2 + 6 unequal charges on the sphere S² with the Riesz repulsion 1/r²

8 classical particles lie on the unit sphere in ℝ³: 2 of kind A with charge q = 1 and 6 of kind B with charge q = 6. A pair at chord distance r has the energy qq′ times 1/r². Enclose the lowest total energy E₀.

Bounds are rounded outwards (lower ones down, upper ones up). Unless stated otherwise, gaps come from the printed bounds.

With t = x·y = 1 − r²/2, two unit charges have f(t) = 1/(2 − 2t). The zonal polynomials of S² are P₁ = t, P₂ = (3t² − 1)/2, P₃ = (5t³ − 3t)/2, P₄ = (35t⁴ − 30t² + 3)/8, … By the addition theorem, Σ_ij z_i z_j P_k(t_ij) ≥ 0 for any weights z.

First take z = q. Then any h = Σ c_k P_k ≤ f with c₁, c₂, … ≥ 0 gives E₀ ≥ [1444c₀ − 218h(1)]/2, as Σq = 38 and Σq² = 218. That is the Delsarte–Yudin problem for M = 722/109 ≈ 6.624 equal particles. If their low multipoles vanished, a particle's partners would have Σ t^j = M⟨t^j⟩ − 1, with the uniform average ⟨t^j⟩, that is −1, 1.208, −1, 0.3248, … The best h of degree m touches f at the nodes t of their Gauss or Radau rule, with weights w, and proves 109 Σ w f. The table uses the unrounded t and w.
m | t (w) | f(t) | lower bound
1 | −0.178 (5.62) | 0.4245 | 260.2
2 | −1 (1.2), 0.045 (4.42) | 0.2500, 0.5235 | 285.18
3 | −0.855 (1.61), 0.093 (4.02) | 0.2696, 0.5511 | 288.55

A single h touches f at the same t for all pairs, whatever their charges. Instead give pairs of the kinds a and b their own h_ab = c_ab + Σ G_k[a, b] P_k ≤ f. If the matrices G_k are positive semidefinite, each multipole term T_k = ½ Σ_ij q_i q_j G_k[a_i, a_j] P_k(t_ij) is nonnegative, and E is a constant plus Σ_pairs qq′(f − h_ab) + Σ T_k. A certificate of degree 3, checked in interval arithmetic, is
h_AA = 0.6962 + 1.267 P₁ + 1.101 P₂ + 0.91 P₃
h_AB = 0.7283 + 0.871 P₁ + 0.547 P₂ + 0.233 P₃
h_BB = 0.6358 + 0.599 P₁ + 0.272 P₂ + 0.06 P₃
The G_k pass an exact positivity test, with determinants 0.00029, 0.00026, 0.00031. The constant is qq′c_ab for each pair, less ½q² Σ_k G_k[a, a] for each particle:
E₀ ≥ 1 × 0.6962 + 72 × 0.7283 + 540 × 0.6358 − 1 × 3.278 − 108 × 0.931 = 292.6398.

Semidefinite programs give the best certificates. The middle columns are the dual optimum's nearest shell with at least 0.05 partners, as t (partners), and are uncertified.
degree | A around A | A around B | B around B | lower bound | seconds
1 | 0.096 (1) | −0.04 (2) | −0.196 (5) | 260.8 | 0.05
2 | 0.456 (0.6) | 0.266 (1.53) | 0.01 (3.97) | 286.88 | 0.1
3 | 0.7 (0.76) | 0.435 (1.09) | 0.041 (3.76) | 292.715 | 0.1
4 | 0.7 (0.77) | 0.435 (1.09) | 0.041 (3.76) | 292.715 | 0.1
7 | 0.694 (0.09) | 0.445 (1.15) | 0.042 (3.69) | 292.875 | 0.2
14 | −0.542 (1) | 0.445 (1.16) | 0.042 (3.67) | 292.892 | 0.5

The best of 800 numerical descents (point group C2v) has its nearest pairs in these ranges (up to four in a row).
pairs | t (partners) | energy of all such pairs
A around A | 0.54 (1) | 1.080
A around B | 0.49 to 0.44 (1), −0.52 (0.33), −0.65 (0.67) | 45.678
B around B | 0.13 to 0.11 (1), 0.03 to −0.02 (2.67), −0.36 (0.33), −0.97 to −1 (1) | 246.835
So 292.892 ≤ E₀ ≤ 293.593. Relative to the upper bound, the gap is 1.7% with a single h of degree 3, and with matrices 11% at degree 1, 2.3% at 2, 0.30% at 3, 0.30% at 4, 0.24% at 7 and 0.24% at 14.

From unrounded values, the last gap comes from f − h on BB pairs (36%), f − h on AA pairs (21%), f − h on AB pairs (21%), T₆ (9%) and other terms, each no larger (13% in all). In the degree-14 certificate, the top eigenvectors of G₁, G₂, …, times the charges, weight a B 4.11, 3.03, 1.6 times as much as an A, against the charge ratio 6.